Random springs in a harmonic hyperkagome lattice: the zero-point energy

Atoms of mass 1 on the infinite hyperkagome lattice (corner-sharing triangles in three dimensions) have one displacement x each. A site has 4 neighbours. A bond costs ½K(x_i − x_j)², with K = 1. Independently, with probability 1/2, each bond has its stiffness multiplied by 1/9.
Bound the quantum ground-state energy per atom, e, with ħ = 1.

Bounds and ranges, including those in percent, are rounded outwards (lower ends down, upper ends up). Gaps and other percentages come from the printed bounds.

Let ξ = 1 or 1/9 be the factor on a bond's stiffness, so that ξ_k = ⟨ξᵏ⟩ = 5/9, 41/81, 365/729, 3281/6561, 29525/59049. With D the force-constant matrix in mass-weighted coordinates, e = ½ tr √D per atom. This is 0.95431 to 0.95437 if every ξ = 1, and 0.31810 to 0.31813 if every ξ = 1/9. It is jointly concave in the ξ's and, as a trace norm, jointly convex in their square roots. By Jensen's inequality, the uniform crystal with ξ = 5/9 gives e ≤ 0.7114, and that with ξ = 4/9 = ⟨√ξ⟩² gives e ≥ 0.6362. The latter is also the energy of two pure domains, up to rounding.

At most μ₀ = 1 mode per atom can have ω > 0. The moments μ_k = tr Dᵏ per atom are sums over closed walks on the springs. Staying on one has the weight K(1/m_i + 1/m_j), and stepping to another at the same atom ±K/m. Using one bond j times brings a factor ξ_j:
μ₁ = 4ξ₁ = 20/9
μ₂ = 8ξ₂ + 12ξ₁² = 628/81
μ₃ = 16ξ₃ + 72ξ₁ξ₂ + 20ξ₁³ = 7700/243
μ₄ = 32ξ₄ + 192ξ₁ξ₃ + 108ξ₂² + 280ξ₁²ξ₂ − 8ξ₁⁴ = 918940/6561
μ₅ = 64ξ₅ + 480ξ₁ξ₄ + 600ξ₂ξ₃ + 1000ξ₁²ξ₃ + 1100ξ₁ξ₂² + 320ξ₁³ξ₂ − 120ξ₁⁵ ≈ 649.9433

Now 2e sums ω over the modes, and μ_k sums ω²ᵏ. By Hölder's inequality, e ≤ ½√(μ₀μ₁) ≤ 0.7454 and e ≥ ½√(μ₁³/μ₂) ≥ 0.5948. Polynomials that are nonnegative for ω ≥ 0 and have no odd power beyond ω, summed over the modes, do better:
(ω − 1)²(ω − 2)²(ω² + 6ω + 11) = ω⁶ − 12ω⁴ + 75ω² − 108ω + 44 ≥ 0, so 216e ≤ 44μ₀ + 75μ₁ − 12μ₂ + μ₃, or e ≤ 0.6913.
ω(ω − 1.5)²(ω − 2)²(244ω³ + 1708ω² + 4309ω + 4116) = 244ω⁸ − 3194ω⁶ + 16155.25ω⁴ − 47655ω² + 37044ω ≥ 0, so 74088e ≥ 47655μ₁ − 16155.25μ₂ + 3194μ₃ − 244μ₄, or e ≥ 0.6435.

Such polynomials with n double roots need the moments up to μ_2n, and the best roots are Gauss nodes. The moments are exact, from an expansion in the fluctuations of ξ with the listed number of terms.
n | μ_2n/μ_(2n−1) | terms | e ≥ | e ≤ | gap/upper bound | seconds from n − 1 to n
2 | 4.42 | 95 | 0.647 | 0.691 | 6.4% | 0.002
3 | 4.80 | 627 | 0.6646 | 0.6825 | 2.6% | 0.003
4 | 5.02 | 3908 | 0.6713 | 0.6801 | 1.3% | 0.009
5 | 5.17 | 23706 | 0.6745 | 0.6793 | 0.71% | 0.05
6 | 5.28 | 142540 | 0.67612 | 0.67885 | 0.40% | 0.4
7 | 5.35 | 850736 | 0.67697 | 0.67866 | 0.25% | 4
In all, 0.67697 ≤ e ≤ 0.67866.

The random mixture lies 6.4% to 6.7% above two pure domains. At other probabilities, with n = 6:
probability | μ₁ | μ₂ | e ≥ | e ≤ | excess over domains
0.1 | 164/45 | 17.171 | 0.90428 | 0.90513 | 1.5% to 1.7%
0.25 | 28/9 | 1076/81 | 0.82483 | 0.82613 | 3.7% to 3.9%
0.75 | 4/3 | 92/27 | 0.5052 | 0.5097 | 5.8% to 6.9%
0.9 | 0.8 | 308/225 | 0.3932 | 0.3976 | 2.9% to 4.2%